Rotational levels of ⁷⁵As³²S⁺ up to J = 80

For the ¹Σ⁺ state of ⁷⁵As³²S⁺, let ρ = r/(1.968 Å) > 0 be the scaled bond length and z = 1 − 1/ρ. At rotational quantum number J, in cm⁻¹,

H_J = 0.1942(−d²/dρ² + J(J + 1)/ρ²) + V, V = 527000z² − 650000z³ − 1210000z⁴ + 760000z⁵ + 52000000z⁶.

The constant B = 0.1942 belongs to the reduced mass 22.409 u. V was fitted to CCSD(T)/def2-TZVPP energies from 1.76 to 2.22 Å (rms error 3 cm⁻¹ about its unrounded minimum) and made to keep a single well outside that range; the rounded numbers define H_J.

Bound the lowest eigenvalue E(J) for J ≤ 80, and the rotational constant B₀ = 0.1942⟨1/ρ²⟩ of the J = 0 state. All claims are about this model, not about experiment.

Bounds, including the coefficients of linear ones, the range of B₀'s percentage change and any figure marked "at least", are rounded outwards (lower ones down, upper ones up). Gaps and percentages come from the printed numbers.

By Sturm's theorem V ≥ 428600z² for all z < 1. The right side is Kratzer's potential, 428600/ρ² − 857200/ρ + 428600. Its 1/ρ² term joins the centrifugal one, leaving a Coulomb problem at any J. With g = 428600/0.1942 = 2207003.09 and n = ½ + √(g + (J + ½)²),

E(J) ≥ 428600·(1 − g/n²).

At J = 0, n = 1486.098647 and E ≥ 288.4; at J = 80, n = 1488.277987 and E ≥ 1541.8. The curve 430000(z − 0.0005)² − 1, also under V and with its own g = 2214212.15, gives a lower bound β on the next level when n is raised by 1.

Trial functions ρ^p exp(−bρ) have rational moments. For J = 0 take p = 1641.9 and b = 1640, so that (3283.8 − k)⟨zᵏ⁺¹⟩ = (3.8 − 2k)⟨zᵏ⟩ + k⟨zᵏ⁻¹⟩ and ⟨z⟩ = 0.00116, ⟨z²⟩ = 0.000305253, ⟨z³⟩ = 6.87×10⁻⁷, ⟨z⁴⟩ = 2.79×10⁻⁷, ⟨z⁵⟩ = 4.81×10⁻¹⁰ and ⟨z⁶⟩ = 4.24×10⁻¹⁰. The kinetic energy is 0.1942·1640²/3282.8 = 159.108 and ⟨V⟩ = 160.868 − 0.446 − 0.337 + 0.0004 + 0.022. The sum ε, rounded up below, is an upper bound, and with the variance σ² Temple's lower bound is ε − σ²/(β − ε).

J | Kratzer's bound | p | b | ε | σ² | β | Temple's bound
0 | 288.4 | 1641.9 | 1640 | 319.22 | 71.6 | 863.7 | 319.08
20 | 369.8 | 1642.2 | 1640 | 400.61 | 71.3 | 945 | 400.46
40 | 606.3 | 1642.9 | 1640 | 636.87 | 71.0 | 1180.7 | 636.73
60 | 997.2 | 1640.15 | 1636 | 1027.58 | 71.8 | 1570.5 | 1027.44
80 | 1541.8 | 1637.86 | 1632 | 1572.05 | 72.5 | 2113.5 | 1571.91

At J = 80 the gap between the bounds, relative to the rotational energy 1253, is 2.4% with Kratzer's curve (200 ms) and 0.011% with Temple's (70 ms, given β). Mixing in the powers ρ^(p−2) to ρ^(p+2) gives [1572.009984, 1572.010017], or 2.6×10⁻⁶% (4 ms, given β, p and b), and with ρ^(p−4) to ρ^(p+4) the gap is 8.0×10⁻⁸% (7 ms). Those nine functions give 319.177757 ≤ E(0) ≤ 319.177758, 400.562854 ≤ E(20) ≤ 400.562855, 636.823387 ≤ E(40) ≤ 636.823388, 1027.538323 ≤ E(60) ≤ 1027.538324 and 1572.010012 ≤ E(80) ≤ 1572.010013.

H_J is linear in λ = J(J + 1), so E is a minimum of linear functions and concave in λ. It lies above the chord from λ = 0 to 6480, and below the line given by the J = 0 trial function, whose ⟨1/ρ²⟩ is 3280²/(3283.8·3282.8). For all 81 values of J at once,

319.177 + 0.193338λ ≤ E(J) ≤ 319.22 + 0.19381λ.

At J = 40 (λ = 1640) this reads 636.25132 ≤ E ≤ 637.0684. The chord loses 0.57 there, against 31 for Kratzer's curve.

B₀ is the slope at λ = 0, so it lies between the slopes of the chords on either side. The operator is just as well defined for the unphysical λ = ±¼. Thirteen functions give E ≥ 319.1293063904 at λ = −¼, E ≤ 319.1777574507 at 0 and E ≥ 319.2262085018 at ¼, so 0.193804204 ≤ B₀ ≤ 0.193804242. Zero-point motion thus changes the rotational constant of ⁷⁵As³²S⁺ by −0.2039% to −0.2037%. Dunham's first-order estimate, with ω = 2√(0.1942·527000) and a₁ = −650000/527000 − 2, is B + 3B²(1 + a₁)/ω = 0.193805065, too high by at least 8.2×10⁻⁷.

Concavity also makes the rigid rotor E(0) + B₀λ an upper bound. Its certified excess, beside the usual centrifugal estimate (0.1942²/527000)λ², is:

J | excess | estimate
20 | [0.012667, 0.012686] | 0.0126237
40 | [0.193263, 0.193328] | 0.192476
60 | [0.96281, 0.96297] | 0.95863
80 | [3.01898, 3.01924] | 3.0050

At J = 80 the estimate is too low by at least 0.013.

Gaps and ratios use the printed bounds unless stated. Intermediate decimals and uncertified values are each rounded from full precision.